Proving Temple's hypothesis for ¹Σ⁺, ³Σ⁺ and ³Π in NLi⁸⁺ at R = 0.4 bohr

Two electrons move in the continuum around fixed nuclei: N and Li are a distance R apart, where R = 0.4. In atomic units Ĥ = h₁ + h₂ + 1/r₁₂, with h = −∇²/2 − 7/r_N − 3/r_Li. Energies omit the nuclear repulsion, 21/0.4 = 52.5. The point group is C∞v, of whose rotations about the z axis only multiples of 45° are used to sort the states. In each of the sectors ¹Σ⁺ (totally symmetric), ³Σ⁺ and ³Π (transforming like x), the levels are E₀ ≤ E₁ ≤ …, with each multiplet counted once. How much repulsion must a bound on E₁ keep for Temple's inequality to bound E₀?

Bounds are rounded outwards (lower ones and ρ down, upper ones up). Gaps and widths come from the printed numbers, and the gaps are rounded up.

For a normalized ψ of K symmetrized correlated Gaussians, λ = ⟨Ĥ⟩ is an upper bound and r = (Ĥ − λ)ψ is the residual. If λ < ρ ≤ E₁, then (Ĥ − E₀)(Ĥ − ρ) ≥ 0, which gives Temple's E₀ ≥ λ − ‖r‖²/(ρ − λ). Even with half its kinetic energy, h is certified to stay above −58. So with T the electrons' kinetic energy and any s > 0, Ĥ + c ≥ (T + s)/2 for c = 116 + s/2. Dividing the product by Ĥ + c discounts the residual's short wavelengths, and gives the weighted bound E₀ ≥ λ − μ(ρ + c)/(ρ − λ) for a certified μ ≥ 2⟨r|(T + s)⁻¹|r⟩. Both norms are rounded up far enough to cover the rounding of λ.

The states of h below −4.2 are counted by the eigenvalues above 1 of its Birman–Schwinger kernel. Expanding that in 1300 Sturmians, with a bound on the rest, shows that eigenvalue number 15 is at most 0.89, so there are only 14: 6×σ + 3×π + δ. Gaussian orbitals |i⟩ approximate those, and 7×σ + 3×π + δ more, marked °, allow for correlation. Bounds on their residuals prove h ≥ Σ eᵢ|i⟩⟨i| − 4.2(1 − P), where P projects on all 29. These are the main ones used below, with their radius about the centre of charge, their mean inverse distance from each kind of centre (which shows where they sit) and their e:

orbital | √⟨r²⟩ | ⟨1/r_N⟩ | ⟨1/r_Li⟩ | e
1σ | 0.261 | 6.92 | 2.75 | −32.260
2σ | 0.491 | 2.68 | 3.87 | −14.991
1π | 0.626 | 2.10 | 1.81 | −11.005
3σ | 0.819 | 1.96 | 1.31 | −9.737
4σ | 1.2 | 1.13 | 1.36 | −6.087
2π | 1.1 | 1.13 | 1.16 | −5.642
3π | 1.5 | 0.99 | 0.90 | −5.110
6σ | 1.7 | 0.94 | 0.72 | −4.676
7σ° | 1.2 | 1.51 | 2.36 | −2.526
4π° | 1.3 | 1.51 | 1.19 | −1.964
9σ° | 1.3 | 1.66 | 1.17 | −1.386
5π° | 0.78 | 2.16 | 2.57 | −0.812
11σ° | 0.51 | 2.96 | 4.36 | 12.393
6π° | 0.46 | 4.91 | 2.34 | 13.566
13σ° | 0.39 | 11.78 | 2.48 | 23.446

Without repulsion a configuration has its bare energy, the sum of its e. A state with an electron outside P is only known to lie above −32.260 − 4.2 = −36.460, a ceiling on every bound from these orbitals. Bazley's projection restores part of the repulsion: by Cauchy–Schwarz, 1/r₁₂ is at least the operator that is (Q r₁₂ Q)⁻¹ on a set Q of configurations and 0 elsewhere, so that replacement lowers every level. A bound is set either by an eigenvalue of the matrix inside Q or by something left outside. Q starts from the lowest two configurations. Each later step adds the lowest one outside if that holds the bound down, and otherwise the one that gains most at that step. The first few give a certificate: with their bare energies D on a diagonal and a rounded matrix M ≥ Q r₁₂ Q, completing squares in D + M⁻¹ − x leaves as many negative ones as there are eigenvalues below x. That is done with the exact M⁻¹ and shown rounded, without terms under 0.0005, and rounding M and x can leave it a little below the table's row for the same configurations. The conclusions use each table's last row, and not these short certificates. Each table also shows how far below λ the two bounds on E₀ fall with that ρ, rounded up.

¹Σ⁺ has 13·14/2 (σ⊗σ) + 6·7/2 (π⊗π) + 2·3/2 (δ⊗δ) = 115 configurations. With K = 256 (42 s), λ = −60.3224003, ‖r‖² = 8.57, s = 20, c = 126 and μ = 3.53×10⁻⁶.

added to Q | its bare energy | ρ set by | ρ | ρ − λ | Temple gap | weighted gap
nothing |  | 1σ 2σ | −47.26 | 13.0624003 | 0.657 | 0.0000213
(1σ)² | −32.260 − 32.260 = −64.520 | 1σ 2σ | −47.26 | 13.0624003 | 0.657 | 0.0000213
1σ 2σ | −32.260 − 14.991 = −47.251 | Q's matrix | −45.21 | 15.1124003 | 0.568 | 0.0000189
1σ 4σ | −32.260 − 6.087 = −38.347 | Q's matrix | −45.15 | 15.1724003 | 0.565 | 0.0000189
1σ 7σ° | −32.260 − 2.526 = −34.786 | Q's matrix | −45.08 | 15.2424003 | 0.563 | 0.0000188
1σ 11σ° | −32.260 + 12.393 = −19.867 | Q's matrix | −45.01 | 15.3124003 | 0.560 | 0.0000187
1σ 13σ° | −32.260 + 23.446 = −8.814 | Q's matrix | −44.98 | 15.3424003 | 0.559 | 0.0000187
all 115 |  | Q's matrix | −44.74 | 15.5824003 | 0.550 | 0.0000185

Dropping the repulsion already gives ρ > λ. For the first three, with x = −45.147:

rows of M | rows of M⁻¹, to four decimals | diagonal of D + M⁻¹ − x
0.314  −0.058  −0.018 | 3.2645  0.4026  0.0948 | −16.1085
−0.058  0.503  −0.139 | 0.4026  2.1029  0.2476 | −0.0011
−0.018  −0.139  1.210 | 0.0948  0.2476  0.8563 | 7.6563

The quadratic form is about −16.108(v₁ − 0.025v₂ − 0.006v₃)² + 7.657(v₃ + 0.033v₂)² + 0.0008v₂². Outside Q nothing is below 1σ 3σ at −41.997, so E₁ ≥ −45.147.

³Σ⁺ has 13·12/2 (σ⊗σ) + 6·5/2 (π⊗π) + 2·1/2 (δ⊗δ) = 94 configurations. With K = 256 (33 s), λ = −45.265518, ‖r‖² = 8.30, s = 20, c = 126 and μ = 2.09×10⁻⁵.

added to Q | its bare energy | ρ set by | ρ | ρ − λ | Temple gap | weighted gap
nothing |  | 1σ 3σ | −41.997 | 3.268518 | 2.54 | 0.000538
1σ 2σ | −32.260 − 14.991 = −47.251 | 1σ 3σ | −41.997 | 3.268518 | 2.54 | 0.000538
1σ 3σ | −32.260 − 9.737 = −41.997 | Q's matrix | −40.706 | 4.559518 | 1.83 | 0.000391
1σ 6σ | −32.260 − 4.676 = −36.936 | Q's matrix | −40.664 | 4.601518 | 1.81 | 0.000388
1σ 9σ° | −32.260 − 1.386 = −33.646 | Q's matrix | −40.605 | 4.660518 | 1.79 | 0.000383
1σ 13σ° | −32.260 + 23.446 = −8.814 | Q's matrix | −40.592 | 4.673518 | 1.78 | 0.000382
1π 6π° | −11.005 + 13.566 = 2.561 | Q's matrix | −40.583 | 4.682518 | 1.78 | 0.000382
all 94 |  | Q's matrix | −40.530 | 4.735518 | 1.76 | 0.000378

Dropping the repulsion already gives ρ > λ. For the first three, with x = −40.667:

rows of M | rows of M⁻¹, to four decimals | diagonal of D + M⁻¹ − x
0.579  −0.032  −0.008 | 1.7316  0.0764  0.0190 | −4.8524
−0.032  0.778  −0.212 | 0.0764  1.3375  0.1798 | 0.0075
−0.008  −0.212  1.580 | 0.0190  0.1798  0.6571 | 4.3881

The quadratic form is about −4.852(v₁ − 0.016v₂ − 0.004v₃)² + 4.388(v₃ + 0.041v₂)² + 0.0013v₂². Outside Q nothing is below 1σ 4σ at −38.347, so E₁ ≥ −40.667, against the table's −40.664.

³Π has 13·6 (σ⊗π) + 6·2 (π⊗δ) = 90 configurations. With K = 256 (49 s), λ = −41.470266, ‖r‖² = 12.3, s = 50, c = 141 and μ = 3.39×10⁻⁵. This ψ also reaches ³Φ, which Bazley's bound puts above −36.460.

added to Q | its bare energy | ρ set by | ρ | ρ − λ | Temple gap | weighted gap
nothing |  | 1σ 2π | −37.91 | 3.560266 | 3.46 | 0.000982
1σ 1π | −32.260 − 11.005 = −43.265 | 1σ 2π | −37.91 | 3.560266 | 3.46 | 0.000982
1σ 2π | −32.260 − 5.642 = −37.902 | 1σ 3π | −37.37 | 4.100266 | 3.00 | 0.000857
1σ 3π | −32.260 − 5.110 = −37.370 | Q's matrix | −36.97 | 4.500266 | 2.74 | 0.000784
1σ 5π° | −32.260 − 0.812 = −33.072 | Q's matrix | −36.91 | 4.560266 | 2.70 | 0.000774
1σ 4π° | −32.260 − 1.964 = −34.224 | Q's matrix | −36.89 | 4.580266 | 2.69 | 0.000771
1π 4σ | −11.005 − 6.087 = −17.092 | Q's matrix | −36.89 | 4.580266 | 2.69 | 0.000771
all 90 |  | Q's matrix | −36.87 | 4.600266 | 2.68 | 0.000768

Dropping the repulsion already gives ρ > λ. For the first three, with x = −36.967:

rows of M | rows of M⁻¹, to four decimals | diagonal of D + M⁻¹ − x
0.647  −0.049  −0.172 | 1.6030  0.0646  0.1974 | −4.6950
−0.049  1.072  0.047 | 0.0646  0.9368  −0.0238 | 0.0018
−0.172  0.047  1.381 | 0.1974  −0.0238  0.7495 | 0.3465

The quadratic form is about −4.695(v₁ − 0.014v₂ − 0.042v₃)² + 0.355(v₃ − 0.060v₂)² + 0.0015v₂². Outside Q nothing is below the ceiling at −36.460, so E₁ ≥ −36.967.

Below, E₀ is enclosed by λ and the smallest gap. Separate Ritz calculations bound E₁ from above. The width of E₀'s enclosure is given relative to the ionization energy (the ion's ground energy, from a separate trial function, less this level's upper bound: −32.258 + 60.322 = 28.064 for ¹Σ⁺, −32.258 + 45.265 = 13.007 for ³Σ⁺, −32.258 + 41.470 = 9.212 for ³Π).

sector | leading configurations of E₀ → E₁ (uncertified) | E₀ | width | E₁ | E₁ − E₀
¹Σ⁺ | (1σ)² (over 99%) → 1σ 2σ (98%) | [−60.3224188, −60.3224003] | 0.000066% | [−44.74, −44.603] | [15.582, 15.720]
³Σ⁺ | 1σ 2σ (over 99%) → 1σ 3σ (99%) | [−45.265896, −45.265518] | 0.0029% | [−40.53, −40.516] | [4.735, 4.750]
³Π | 1σ 1π (99%) → 1σ 2π (over 99%) | [−41.471034, −41.470266] | 0.0083% | [−36.87, −36.804] | [4.600, 4.668]

The second Ritz value of ψ's Gaussians, −44.574 in ¹Σ⁺, −40.510 in ³Σ⁺ and −36.746 in ³Π, is above E₁ and would be a false ρ. The lowest triplet is ³Σ⁺, as the same methods give ³Π ≥ −41.471034, ³Δ ≥ −36.646 and at least −36.460 in every other sector.